Cutting a C₂₃H₁₇ radical with four hexagons into fragments: lower bounds in the Hubbard model

The molecule is C₂₃H₁₇, with the SMILES [CH2]c1cccc2c1ccc1cccc(C=Cc3ccccc3)c12. Its 23 carbons, numbered in that order, have one π orbital each, and the 26 bonds are 1–2–…–22, 2–7, 6–23, 10–23, 14–23 and 17–22. The Hamiltonian is H = −t Σ hᵢⱼ + U Σ nᵢ↑nᵢ↓, where hᵢⱼ = Σσ (c†ᵢσ cⱼσ + h.c.) hops along a bond. Here t = 1 and U = 4, so energies are in units of t.

We bound E₀, the lowest energy of this finite lattice model with 23 π electrons, using interacting pieces of at most six atoms.

Bounds are rounded outwards (lower ones down, upper ones up), unless marked “about”. Gaps and percentages come from the printed numbers.

From above, the best determinant found gives −12.006 and a matrix-product state of bond dimension 300 gives E₀ ≤ −14.611, with a hopping energy of −25.0. For a lower bound, put xᵢ = nᵢ − 1 and qᵢ = xᵢ²/2. Since Σxᵢ = 0, the on-site terms equal 4Σqᵢ. If H is cut into pieces, E₀ is at least the sum of their lowest eigenvalues, each taken over all electron numbers N and spins S (Anderson's bound).

Start with the bonds. Each term is shared equally among those of the 26 pieces that contain it. Like pieces share a row.

piece | how many | N, S | energy ≥
−h₁₂ + 4q₁ + (4/3)q₂ | 1 | 2, 0 | −1.0704
−h₂₃ + (4/3)q₂ + 2q₃ | 10 | 2, 0 | −1.3334
−h₂₇ + (4/3)(q₂ + q₇) | 5 | 2, 0 | −1.4416
−h₃₄ + 2(q₃ + q₄) | 10 | 2, 0 | −1.2361

So E₀ ≥ −1.0704 − 10×1.3334 − 5×1.4416 − 10×1.2361 = −33.9734. The pieces' ground states disagree: ⟨q₂⟩ is 0.111 in {1, 2} but 0.171 in {2, 7} (the symmetry-averaged trial state has 0.127). Moving a little of a term to the piece where it contributes the higher energy raises the sum.

The next table tunes the shares, then adds a free-electron piece that spans the whole graph (its minimum is −Σ|one-electron levels|), and then lets overlapping pieces trade terms Sᵢ·Sⱼ, xᵢxⱼ and longer hops that cancel in the sum. A piece that lies inside a larger one is dropped. A linking piece is a bond that those rings miss, with its neighbours if that makes at most six.

pieces | how many | atoms in each | equal | tuned | free piece | trades | gap/hopping energy | seconds
bonds | 26 | 2 | −33.98 | −33.86 | −25.81 | −25.81 | 45% | 5.3
stars (an atom and its neighbours) | 22 | 3–4 | −20.36 | −17.81 | −17.81 | −17.59 | 12% | 8.3
connected triples | 36 | 3 | −22.35 | −20.32 | −19.87 | −19.82 | 21% | 18
hexagons with linking pieces | 8 | 4–6 | −18.65 | −17.26 | −17.16 | −16.90 | 9.2% | 25
connected sets of four | 57 | 4 | −22.18 | −17.24 | −17.24 | −16.65 | 8.2% | 97
bonds with all their neighbours | 25 | 4–6 | −19.93 | −16.84 | −16.84 | −16.20 | 6.4% | 81

For the bonds with all their neighbours, the three steps remove 58%, 0% and 12% of the equal shares' gap. The connected sets of four end above the hexagons with linking pieces, although the latter have up to six atoms. Without the free piece, the tuned bonds do worse than simply dropping U, which gives about −31.15.

Here is a whole certificate on the hexagons with linking pieces, with the shares from the column “free piece” rounded. One piece is left with no terms. A piece's slack is its mean in the trial state less its bound.

piece | copies | N, S | energy ≥ | slack
−h₁₂ − 0.6h₂₃ − 0.9h₂₇ + 4q₁ + 4.2q₂ − 0.1q₃ + 0.9q₇ | 1 | 4, 1 | −1.599 | 0.252
−0.4h₂₃ − (h₃₄ + h₄₅) − 0.8h₅₆ − 0.2h₆₇ − 0.2q₂ + 4.1q₃ + 4(q₄ + q₅) + 1.9q₆ + 0.3q₇ | 1 | 5, 1/2 or 7, 1/2 | −2.067 | 0.245
−0.6(h₆₇ + h₆,₂₃) − 0.9h₇₈ − h₈₉ − 0.8h₉,₁₀ − 0.5h₁₀,₂₃ + 2.1q₆ + 2.8q₇ + 4(q₈ + q₉) + 2.2q₁₀ + 2.7q₂₃ | 1 | 6, 0 | −2.691 | 0.715
−0.8h₁₀,₁₁ − 0.2h₁₀,₂₃ − (h₁₁,₁₂ + h₁₂,₁₃) − 0.4h₁₃,₁₄ + 1.8q₁₀ + 4(q₁₁ + q₁₂) + 3.9q₁₃ − 0.1q₁₄ | 1 | 6, 0 | −2.116 | 0.213
−0.5h₁₃,₁₄ − 0.9h₁₄,₁₅ − 0.8h₁₄,₂₃ − 0.4h₁₅,₁₆ + 0.1q₁₃ + 4.1q₁₄ + 3.4q₁₅ + 0.2q₁₆ + 1.3q₂₃ | 1 | 5, 1/2 | −1.599 | 0.330
−0.6(h₁₅,₁₆ + h₁₇,₁₈ + h₁₇,₂₂) − h₁₆,₁₇ + 0.6q₁₅ + 3.8q₁₆ + 4.2q₁₇ + 0.4(q₁₈ + q₂₂) | 1 | 5, 1/2 | −1.788 | 0.249
−0.4(h₁₇,₁₈ + h₁₇,₂₂) − (h₁₈,₁₉ + h₁₉,₂₀ + h₂₀,₂₁ + h₂₁,₂₂) − 0.2q₁₇ + 3.6(q₁₈ + q₂₂) + 4(q₁₉ + q₂₀ + q₂₁) | 1 | 6, 0 | −3.004 | 0.087
−0.1(h₂₇ + h₇₈ + h₁₃,₁₄ + h₁₄,₁₅) − 0.2(h₅₆ + h₆₇ + h₉,₁₀ + h₁₀,₁₁ + h₁₄,₂₃) − 0.4h₆,₂₃ − 0.3h₁₀,₂₃ | 1 | free | −2.347 | 0.509

So E₀ ≥ −1.599 − 2.067 − 2.691 − 2.116 − 1.599 − 1.788 − 3.004 − 2.347 = −17.211. The slacks add up to 2.600, which is this certificate's gap, and 28% of that lies in the piece on {6, 7, 8, 9, 10, 23}. The best entry in the table of all the cuts gives −16.20 ≤ E₀ ≤ −14.611.